Periodic minorants for the fluxonium potential φ² + 4 cos φ + 0.4 cos 2φ

A Josephson junction shunted by an inductor, at half a flux quantum, has H = 4n² + V in units of its charging energy, with V = φ² + 4 cos φ + 0.4 cos 2φ. Here n = −i d/dφ, and φ runs over the whole line. Bound the two lowest levels, E₀ and E₁.

Bounds, including those on π² and E₁ − E₀, are rounded outwards (lower ones down, upper ones up). Gaps come from the printed numbers.

Replacing the cosines by −4.4 leaves an oscillator of frequency 4, so E₀ ≥ −2.40 and E₁ ≥ 1.60. To do better, take a whole number M, put z = cos(φ/M), and keep the first J of the positive terms in φ² = M²[2(1 − z) + (1/3)(1 − z)² + (4/45)(1 − z)³ + …], for |φ| ≤ πM. Neumann cuts at ±πM only lower the levels, so in each parity the lesser of the inner level and the least V outside is a lower bound. With M = 2, V > 34.8 outside, as π² > 9.8, and J = 1 gives V ≥ 3.2z⁴ + 4.8z² − 8z + 4.4 inside. The inner problem's lowest even and odd states ψ have the sign of a factor G, so μₜ = ∫zᵗGψ dφ are moments of a positive measure (Handy and Bessis). Write (H − E)Gh(z) = GR, with primes for d/dz. Then ∫GRψ dφ = 0 is their recursion.
For E₀, with G = 1 and μ₀ = 1:
  R = (z² − 1)h″ + zh′ + (3.2z⁴ + 4.8z² − 8z + 4.4 − E)h
  3.2μₜ₊₄ + 4.8μₜ₊₂ − 8μₜ₊₁ + [0.2(5t² + 22) − E]μₜ − t(t − 1)μₜ₋₂ = 0
  μ₄ = (−22 + 5E + 40μ₁ − 24μ₂)/16
  μ₅ = (−27μ₁ + 5Eμ₁ + 40μ₂ − 24μ₃)/16
  μ₆ = (86 − 15E − 120μ₁ − 12μ₂ + 10Eμ₂ + 80μ₃)/32
At E = 3.37,
  h = −z⁴ − 2z³ + z² + 3.9z + 2.34
  h′ = −4z³ − 6z² + 2z + 3.9
  h″ = −12z² − 12z + 2
  R = −3.2z⁸ − 6.4z⁷ − 1.6z⁶ + 10.88z⁵ + 11.258z⁴ − 9.34z³ − 2.938z² + 1.197z + 0.4102
R is positive for −1 < z < 1, with minimum 0.034 at z ≈ 0.559. As h > 0 too, the local energy E + R/h exceeds E, and E₀ > 3.37 (Barta).
For E₁, with G = sin(φ/4) and μ₀ = 1:
  R = (z² − 1)h″ + (2z + 1)h′ + (3.2z⁴ + 4.8z² − 8z + 4.65 − E)h
  3.2μₜ₊₄ + 4.8μₜ₊₂ − 8μₜ₊₁ + [0.05(20t² + 20t + 93) − E]μₜ + tμₜ₋₁ − t(t − 1)μₜ₋₂ = 0
  μ₄ = (−93 + 20E + 160μ₁ − 96μ₂)/64
  μ₅ = (−20 − 133μ₁ + 20Eμ₁ + 160μ₂ − 96μ₃)/64
  μ₆ = (359 − 60E − 560μ₁ − 138μ₂ + 40Eμ₂ + 320μ₃)/128
At E = 4.64,
  h = z⁶ − 40z⁵ − 130z⁴ − 92z³ + 246.3z² + 495.6z + 249.96
  h′ = 6z⁵ − 200z⁴ − 520z³ − 276z² + 492.6z + 495.6
  h″ = 30z⁴ − 800z³ − 1560z² − 552z + 492.6
  R = 3.2z¹⁰ − 128z⁹ − 411.2z⁸ − 494.4z⁷ + 526.17z⁶ + 989.92z⁵ − 113.188z⁴ − 416.44z³ − 0.729z² + 41.076z + 5.4996
R is positive for −1 < z < 1, with minimum 0.12 at z ≈ −0.206. Also h > 0, so E₁ > 4.64.

The table has the best bounds found for other M and J too, each with an exactly checked h. Diagonalization guides the choice of M, E and the highest moment, and the times leave out the lower orders run first. The gap is from E₀'s lower bound to its best upper bound, which is given below, relative to E₁ − E₀ ≈ 1.53.

M | J | highest moment in either parity | E₀ ≥ | E₁ ≥ | gap | seconds
2 | 1 | 12 | 3.48 | 4.67 | 0.20 | 0.2
2 | 2 | 16 | 3.729 | 5.16 | 0.038 | 0.3
3 | 1 | 20 | 3.66 | 5.04 | 0.083 | 0.4
3 | 3 | 24 | 3.7847 | 5.3079 | 0.0012 | 0.7
4 | 4 | 32 | 3.786456 | 5.31280 | 2.7×10⁻⁵ | 2
5 | 8 | 40 | 3.7864971354 | 5.312926177 | 3.9×10⁻⁹ | 3

For M = 3 and J = 3 the potential is 12.8z⁶ − 19.2z⁴ + 15.2z³ + 12.6z² − 38.4z + 21.4. Moments up to z⁸, z¹², z¹⁶, z²⁰ and z²⁴ give E₀ ≥ 2.3, 3.718, 3.7840, 3.7846 and 3.7847.

From above, a Gaussian of variance v, and φ times it, have the energies
  1/v + v + 4 exp(−0.5v) + 0.4 exp(−2v)
  3/v + 3v + 4(1 − v) exp(−0.5v) + 0.4(1 − 4v) exp(−2v)

oscillator states of each parity | v | E₀ ≤ | E₁ ≤
1 | 2 | 3.98 | 5.98
4 | 0.7 | 3.78664 | 5.313013
12 | 0.7 | 3.7864971413 | 5.312926220
45 | 0.4 | 3.7864971415 | 5.312926220

So the best bounds put the transition energy E₁ − E₀ in [1.5264290357, 1.5264290846].